Is the CCSD density matrix that of any state? Silacyclopropenylidene (C₂H₂Si) with C1–C2 at 1.6 Å, (8e, 8o)

The model geometry is planar C2v, with these bond lengths in Å: C1–C2 1.35; each Si–C 1.83; C1–H1, C2–H2 1.09. Angle: H1–C1–C2 136°. From there C1–C2 is set to 1.6 Å, with the other exactly given coordinates fixed. H is the Coulomb Hamiltonian of 8 electrons in the 8 natural orbitals of a ¹A₁ CASSCF/cc-pVDZ solution, with 10 inner orbitals (6 a₁, 1 b₁, 3 b₂) kept full. This finite model is defined by its integrals in double precision, and its lower bounds say nothing about the continuum.

Orbitals (C2v labels; main atomic weights):
1 (a₁): σ(C–H); H 1s 40%, C 2p 35%
2 (b₂): σ(C–H); H 1s 44%, C 2p 36%
3 (a₁): σ(C1–C2); C 2p 90%, C 2s 9%
4 (b₁): π(C–C, Si–C); C 2p 82%, Si 3p 17%
5 (a₂): π*(C1–C2); C 2p 100%
6 (b₂): σ*(C1–C2); C 2p 64%, C 2s 30%
7 (a₁): σ*(C–H); H 1s 56%, C 2p 21%
8 (b₂): σ*(C–C, C–H); H 1s 51%, C 2p 39%

The determinant Φ with occupations |22220000⟩ lies at −365.7009 hartree. E is H's lowest singlet eigenvalue, in millihartree (mEh) from there, and −E will be called the correlation energy. Which positivity conditions do the CCSD moments break, and does that take the CCSD energy below E?

Energy bounds are rounded outwards (lower ones down, upper ones up), and the Hartree–Fock, MP2, CCSD and CCSD(T) energies towards E. The bounds' gaps, and the percentages that follow, come from the printed numbers.

⟨H⟩ is linear in the one- and two-electron density matrices (the moments), so its minimum under conditions that every state obeys is a lower bound, here certified in interval arithmetic. The minimizing moments are called the optimum. With annihilators a, occupations n = a†a and their total N, ⟨B†B⟩ ≥ 0 for any linear combination B of monomials aa (D), a†a† (Q) or a†a (G). For aaa (T1) or a†aa (T2), the three-electron terms cancel in ⟨B†B + BB†⟩ ≥ 0. The moments are spin-invariant, and obey the sum rules ⟨X(N − 8)⟩ = ⟨XS_z⟩ = 0 for X = 1 or a†a.

Full CI (480 ¹A₁ functions) gives a state Ψ with the leading weights |22220000⟩ 0.925, |22202000⟩ 0.027, |22111100⟩ 0.015, |22020200⟩ 0.0083, |11220011⟩ 0.0060, |20220020⟩ 0.0017. Ψ proves E ≤ −103.230 and is numerically exact, so a lower bound's gap to that is its own slack. MP2, CCSD (iterated from the CISD amplitudes) and CCSD(T) are floating-point values for the same H, on the restricted Hartree–Fock solution that Φ relaxes to. Its HOMO–LUMO gap is 0.55 hartree. In mEh from Φ, it lies at −0.024, MP2 at −82.634, CCSD at −102.319 and CCSD(T) at −102.621.

The CCSD moments are symmetrized matrix elements between its left (Λ) and right states. They obey the sum rules and give its energy, but since the two states differ, squares need not be positive. Like the optima, they are uncertified. In this selection, n with no arrow counts both spins, and S is an orbital's spin.
rounded mean of | Ψ | CCSD | DQG+T1+T2 | DQG
n₁ | 1.981 | 1.981 | 1.981 | 1.979
n₂ | 1.981 | 1.981 | 1.980 | 1.977
n₃ | 1.960 | 1.962 | 1.959 | 1.956
n₄ | 1.924 | 1.926 | 1.923 | 1.912
n₅ | 0.077 | 0.075 | 0.078 | 0.090
n₆ | 0.041 | 0.040 | 0.042 | 0.045
n₇ | 0.018 | 0.018 | 0.019 | 0.022
n₈ | 0.017 | 0.017 | 0.018 | 0.020
a†₅↑a†₅↓a₄↓a₄↑ | −0.163 | −0.161 | −0.163 | −0.174
a†₆↑a†₆↓a₃↓a₃↑ | −0.094 | −0.093 | −0.096 | −0.103
a†₇↑a†₇↓a₂↓a₂↑ | −0.043 | −0.043 | −0.043 | −0.045
S₃·S₆ | −0.010 | −0.010 | −0.010 | −0.011
S₅·S₆ | −0.006 | −0.006 | −0.006 | −0.007

An eigenvalue is the least value of a condition's mean square over B with coefficients of norm 1. For the CCSD moments:
condition | eigenvalue | its operator B
D | −0.00018 | 0.72 a₅↓a₅↑ − 0.65 a₆↓a₆↑ − 0.13 a₈↓a₈↑ − 0.13 a₇↓a₇↑ + 0.11 a₄↓a₄↑ + …
Q | −0.00020 | 0.80 a†₄↑a†₄↓ − 0.56 a†₃↑a†₃↓ + 0.12 a†₅↑a†₅↓ + …
G | −0.00017 | 0.73 a†₃↑a₆↓ + 0.61 a†₄↑a₅↓ − 0.16 a†₂↑a₇↓ − 0.14 a†₁↑a₈↓ − 0.14 a†₁↑a₆↓ + …
T1 | above −10⁻⁵ | –
T2 | −0.00030 | 0.50 n₅↑a₄↑ + 0.41 n₅↓a₄↑ − 0.38 a†₆↑a₅↑a₃↑ − 0.24 a†₄↓a₅↓a₅↑ − 0.23 n₄↓a₄↑ + …

CCSD violates D, for example on orbitals 1 [σ(C–H)], 3 [σ(C1–C2)], 4 [π(C–C, Si–C)], 5 [π*(C1–C2)] and 6 [σ*(C1–C2)]. Take B₁ = a₄↑a₁↑, B₂ = a₄↑a₃↑ and B₃ = a₆↑a₅↑.
rounded mean of | Ψ | CCSD
B₁†B₁ = n₁↑n₄↑ | 0.95300 | 0.95392
B₂†B₂ = n₃↑n₄↑ | 0.94529 | 0.94606
B₃†B₃ = n₅↑n₆↑ | 0.00314 | 0.00191
B₁†B₂ = n₄↑a†₁↑a₃↑ | 0.00042 | 0.00048
B₁†B₃ = a†₁↑a†₄↑a₆↑a₅↑ | −0.00750 | −0.00713
B₂†B₃ = a†₃↑a†₄↑a₆↑a₅↑ | −0.04428 | −0.04237
For B = B₁ + 4B₂ + 87B₃, the last column gives ⟨B†B⟩ = 0.95392 + 16×0.94606 + 7569×0.00191 + 8×0.00048 − 174×0.00713 − 696×0.04237 = −0.17863, against 7.72378 in Ψ.

CCSD violates Q, for example on orbitals 3 [σ(C1–C2)], 4 [π(C–C, Si–C)] and 5 [π*(C1–C2)]. Take B₁ = a†₅↑a†₅↓, B₂ = a†₄↑a†₄↓ and B₃ = a†₃↑a†₃↓.
rounded mean of | Ψ | CCSD
B₁†B₁ = (1−n₅↑)(1−n₅↓) = 1 − n₅↑ − n₅↓ + n₅↑n₅↓ | 0.95186 | 0.95319
B₂†B₂ = (1−n₄↑)(1−n₄↓) = 1 − n₄↑ − n₄↓ + n₄↑n₄↓ | 0.02844 | 0.02733
B₃†B₃ = (1−n₃↑)(1−n₃↓) = 1 − n₃↑ − n₃↓ + n₃↑n₃↓ | 0.01021 | 0.00953
B₁†B₂ = a₅↓a₅↑a†₄↑a†₄↓ = a†₄↑a†₄↓a₅↓a₅↑ | −0.16304 | −0.16134
B₁†B₃ = a₅↓a₅↑a†₃↑a†₃↓ = a†₃↑a†₃↓a₅↓a₅↑ | −0.01500 | −0.01502
B₂†B₃ = a₄↓a₄↑a†₃↑a†₃↓ = a†₃↑a†₃↓a₄↓a₄↑ | 0.00377 | 0.00387
For B = B₁ + 6B₂ − B₃, the last column gives ⟨B†B⟩ = 0.95319 + 36×0.02733 + 0.00953 − 12×0.16134 + 2×0.01502 − 12×0.00387 = −0.00588, against 0.01419 in Ψ.

CCSD violates G, for example on orbitals 3 [σ(C1–C2)], 4 [π(C–C, Si–C)], 5 [π*(C1–C2)] and 6 [σ*(C1–C2)]. Take B₁ = a†₅↑a₃↓, B₂ = a†₆↑a₄↓ and B₃ = a†₄↑a₆↓.
rounded mean of | Ψ | CCSD
B₁†B₁ = n₃↓(1−n₅↑) = n₃↓ − n₃↓n₅↑ | 0.94827 | 0.94915
B₂†B₂ = n₄↓(1−n₆↑) = n₄↓ − n₄↓n₆↑ | 0.94774 | 0.94860
B₃†B₃ = (1−n₄↑)n₆↓ = n₆↓ − n₄↑n₆↓ | 0.00640 | 0.00526
B₁†B₂ = a†₃↓a₅↑a†₆↑a₄↓ = −a†₃↓a†₆↑a₅↑a₄↓ | −0.00205 | −0.00210
B₁†B₃ = a†₃↓a₅↑a†₄↑a₆↓ = a†₃↓a†₄↑a₆↓a₅↑ | −0.07148 | −0.06986
B₂†B₃ = a†₄↓a₆↑a†₄↑a₆↓ = −a†₄↑a†₄↓a₆↓a₆↑ | 0.01386 | 0.01386
For B = 4B₁ − B₂ + 53B₃, the last column gives ⟨B†B⟩ = 16×0.94915 + 0.94860 + 2809×0.00526 + 8×0.00210 − 424×0.06986 − 106×0.01386 = −0.16266, against 2.33738 in Ψ.

The lower bounds L are:
conditions | L | gap over −E | seconds
DQ | −1102.843 | 968% | 0.08
DQG | −112.846 | 9.3% | 0.1
DQG+T1 | −106.151 | 2.8% | 0.3
DQG+T1+T2 | −103.737 | 0.49% | 2.0
Each comes with an identity ⟨H⟩ − L = a sum of squares, which holds for any moments that obey the sum rules. Split by condition, the certificates found give, in mEh:
certificate | moments | D | Q | G | T1 | T2 | rounding | ⟨H⟩ − L
DQ | Ψ | 545.556 | 454.056 | – | – | – | 0.001 | 999.613
DQ | CCSD | 546.468 | 454.056 | – | – | – | 0.000 | 1000.524
DQG | Ψ | 0.710 | 1.045 | 7.859 | – | – | 0.002 | 9.616
DQG | CCSD | 0.671 | 1.009 | 8.846 | – | – | 0.001 | 10.527
DQG+T1 | Ψ | 0.183 | 0.127 | 1.476 | 1.134 | – | 0.001 | 2.921
DQG+T1 | CCSD | 0.066 | −0.016 | 2.670 | 1.112 | – | 0.000 | 3.832
DQG+T1+T2 | Ψ | 0.003 | 0.005 | 0.262 | 0.009 | 0.226 | 0.002 | 0.507
DQG+T1+T2 | CCSD | 0.003 | −0.001 | 0.855 | 0.012 | 0.548 | 0.001 | 1.418

CCSD is at least 0.911 mEh above E (about 0.88% of −E), although no state has its moments. CCSD(T) is at least 0.609 mEh above E (about 0.59% of −E). MP2 is at least 20.596 mEh above E (about 20% of −E).